The quadrupole polarizability of a well with a hard wall, in three dimensions

One particle moves in the 3D continuum with H = −½∇² + V and V = 12r²/(1 − r²)² − 9/(1 − r²) for r < 1, with a hard wall at r = 1. The positive function ψ = (1 − r²)³ solves Hψ = Eψ with E = 0, and so is the ground state. For W = r² P₂(cos θ), bound α = 2⟨Wψ|(H − E)⁻¹|Wψ⟩/⟨ψ|ψ⟩ from both sides, using only averages in ψ. Bounds are rounded outwards. Widths are taken from the printed bounds; other table entries, intermediate steps and diagnostics use unrounded values.

As an exception, percentages come from the printed numbers.

The density ψ² has ⟨r²⟩ = 3/17, ⟨r⁴⟩ = 15/323 and ⟨r⁶⟩ = 5/323. With u = rψ′/ψ, ⟨u²r²⟩ = 63/34, ⟨u²r⁴⟩ = 567/646 and ⟨u²r⁶⟩ = 297/646, and by parts ⟨2urᵏ⟩ = −(k + 3)⟨rᵏ⟩. The angular factor Y = P₂(cos θ) has mean square 1/5, and −r²∇²Y = 6Y.

For a trial response Fψ, the energy above E is ½⟨|∇F|²⟩, so Hylleraas's principle reads α ≥ ⟨4FW − |∇F|²⟩. With F = f(r)Y this is (1/5)⟨4fr² − f′² − 6f²/r²⟩. The best multiple of r² gives Kirkwood's α ≥ (1/5)×(30/323)²/(30/17) = 6/6137 ≈ 0.0009776. Adding r⁴ gives the matrix [30/17, 210/323; 210/323, 110/323] and source v = (30/323, 10/323), so f = 2r²/31 − r⁴/31 and α ≥ (1/5)×(50/10013) = 10/10013 ≈ 0.00099870.

From above, take any flow J that carries the induced charge, −∇·(ψ²J) = 2ψ²W. Then ⟨4FW − |∇F|²⟩ = ⟨|J|² − |J − ∇F|²⟩, so α ≤ ⟨|J|²⟩ (Thomson's principle), with no need for a gap. For J = aY r̂ + br∇Y, any a(r) fixes 6b = 2r³ + ra′ + (2 + 2u)a, and α ≤ (1/5)⟨a² + 6b²⟩. A purely angular flow gives α ≤ (2/15)⟨r⁶⟩ = 2/969 ≈ 0.002064. For a = cr, the bound is (1/30)[20/323 − 2×(120/323)c + Bc²], with B = 4×(63/34) − 15×(3/17) = 81/17. At c = 40/513 it is α ≤ 182/165699 ≈ 0.001099. Two terms have B = [81/17, 609/323; 609/323, 299/323] and the source 4v, so a = 4r/31 − 4r³/31 and α ≤ 10/10013 ≈ 0.00099871.

With n terms on each side (powers 2, 4, 6, 8, … in f, and one lower in a):
n | ms | α ≥ | α ≤ | width/α
1 | 0.7 | 0.00097 | 0.00110 | 13%
2 | 1 | 10/10013 | 10/10013 | 0

The bounds meet, so J = ∇F and α is exact. Kirkwood's value, 6/6137, is 2.1% too low. Read backwards with the last row, Unsöld's α ≤ 2⟨W²⟩/Δ limits the gap Δ from E to this channel's spectrum to at most 18.60.